Sturmian bounds for HeH₂³⁺ as a bent triatomic

Nuclei 1–3, of charges 1, 2, 1, are fixed in the xy plane with R₁₂ = 2, R₂₃ = 3 and an angle of 90° at 2, which the x axis bisects. An electron in ℝ³, at distances r₁, r₂, r₃ from them, has H = −½Δ − 1/r₁ − 2/r₂ − 1/r₃ in atomic units. We enclose its ground energy E.

Bounds are rounded outwards (lower ones down, upper ones up), and the ratios Mv/v up for E's lower bound and down for its upper one. Gaps and percentages of −E come from the printed bounds.

The point group is Cs, and no two sites are equivalent. The table gives the distances Rᵢⱼ, the potential of the other charges Zⱼ, and ⟨H⟩ (rounded up) in each nucleus's own 1s orbital. Distances, overlaps and matrices are shown rounded, but used unrounded.
site | to 1 | to 2 | to 3 | Σ Zⱼ/Rᵢⱼ | 1s energy
1 | 0 | 2 | 3.61 | 1.28 | −1.72
2 | 2 | 0 | 3 | 0.833 | −2.83
3 | 3.61 | 3 | 0 | 0.944 | −1.43
Site 2 gives E ≤ −2.83, and merging all 4 units of charge gives E ≥ −8.

In the inner product of −½Δ + k²/2, k/rᵢ = Σₙ Pᵢₙ/n, where Pᵢₙ projects on the n² Sturmians of shell n about site i (hydrogen orbitals, all with exponent k). So H ≥ −k²/2 exactly when K = Σ ZᵢPᵢₙ/n is at most k (Birman–Schwinger). Past shell N, replacing 1/n by 1/(N+1) raises K and gives a lower bound on E, while replacing it by 0 gives an upper bound. As Σₙ Pᵢₙ = 1, either leaves a finite matrix.

For N = 1, K ≤ 2 + ½Σ ZᵢPᵢ₁, and that sum's nonzero eigenvalues are those of Mᵢⱼ = S(Rᵢⱼ)Zⱼ, with the overlap S(R) = (1+kR)e^(−kR). For a positive v, the top one lies between the least and greatest (Mv)ᵢ/vᵢ (Collatz–Wielandt). At k = 3.05, S(2) = 0.016, S(3) = 0.0011 and the rest are under 0.0005. Here are M and a v:
M | 1 | 2 | 3 | v | Mv/v
1 | 1 | 0.032 | <0.001 | 1 | 1.033
2 | 0.016 | 2 | 0.001 | 1 | 2.018
3 | <0.001 | 0.002 | 1 | 1 | 1.003
So K ≤ 2 + 2.018/2 ≤ 3.05, and E ≥ −4.65125.
For the upper bound, K ≥ Σ ZᵢPᵢ₁. At k = 2, S(2) = 0.092, S(3) = 0.017 and S(3.61) = 0.0061. Here are M and a v:
M | 1 | 2 | 3 | v | Mv/v
1 | 1 | 0.183 | 0.006 | 1 | 2.098
2 | 0.092 | 2 | 0.017 | 6 | 2.015
3 | 0.006 | 0.035 | 1 | 0 | –
So K reaches 2.015 ≥ 2, and E ≤ −2.

More shells, with k tuned, give these bounds in interval arithmetic. Only functions invariant under Cs are needed, as the ground state is positive.
N | functions | tail 4/(N+1) | lower | upper | gap/(−E) | time
1 | 3 | 2 | −4.51 | −2.03 | 88% | 10 ms
2 | 12 | 4/3 | −3.57 | −2.16 | 50% | 10 ms
3 | 30 | 1 | −3.20 | −2.38 | 29% | 10 ms
4 | 60 | 4/5 | −3.03 | −2.56 | 17% | 20 ms
6 | 168 | 4/7 | −2.92 | −2.74 | 6.4% | 40 ms
8 | 360 | 4/9 | −2.881 | −2.793 | 3.1% | 0.1 s
12 | 1092 | 4/13 | −2.860 | −2.826 | 1.2% | 1.3 s
14 | 1680 | 4/15 | −2.856 | −2.832 | 0.85% | 3.0 s
From N = 8 to 14 the gap falls like N^−2.3. The upper bound passes site 2's −2.83 by N = 14. An uncertified Ritz calculation in 174 Gaussians gives −2.847.

A cut only misprices the weight beyond it. Here, uncertified, are the N = 14 trial state's weights ⟨Pᵢₙ⟩ in percent, the Gaussians' ⟨1/rᵢ⟩ = −∂E/∂Zᵢ, and the same derivative of the N = 2 lower bound.
site | n=1 | 2 | 3 | 4 | 5 | 6 | 7 | n>7 | ⟨1/rᵢ⟩ | at N=2
1 | 1.8 | 9.2 | 25.6 | 25.7 | 10.6 | 7.2 | 4.1 | 15.8 | 0.529 | 0.896
2 | 95.4 | 4.2 | 0.3 | 0.1 | <0.1 | <0.1 | <0.1 | <0.1 | 1.97 | 2.63
3 | <0.1 | 0.5 | 4.3 | 15.7 | 24.3 | 15.1 | 8.5 | 31.6 | 0.337 | 0.878
So ⟨−½Δ⟩ ≈ −2.847 + 0.529 + 2×1.97 + 0.337 ≈ 2.0. Cutting only some sites from 8 shells to 2 drops the lower bound from −2.881 to −3.254 for {3} (13% of −E), −3.119 for {1} (8.4%) and −2.882 for {2} (0.035%).

Multiplying every length by t, at N = 8, with the nuclear repulsion U ≥ 1.944/t:
t | E | gap/(−E) | E + U at least
0.25 | [−4.9778, −4.9686] | 0.19% | 2.79
0.5 | [−3.719, −3.694] | 0.68% | 0.169
0.75 | [−3.163, −3.111] | 1.7% | −0.571
1 | [−2.881, −2.793] | 3.2% | −0.937
1.25 | [−2.73, −2.59] | 5.4% | −1.18
1.5 | [−2.64, −2.45] | 7.8% | −1.35
2 | [−2.54, −2.25] | 13% | −1.57
E rises with t (Lieb–Simon), so each row's lower bound holds out to the next, starting from −8 at t = 0. That keeps E + U above He⁺'s −2 for all t ≤ 2.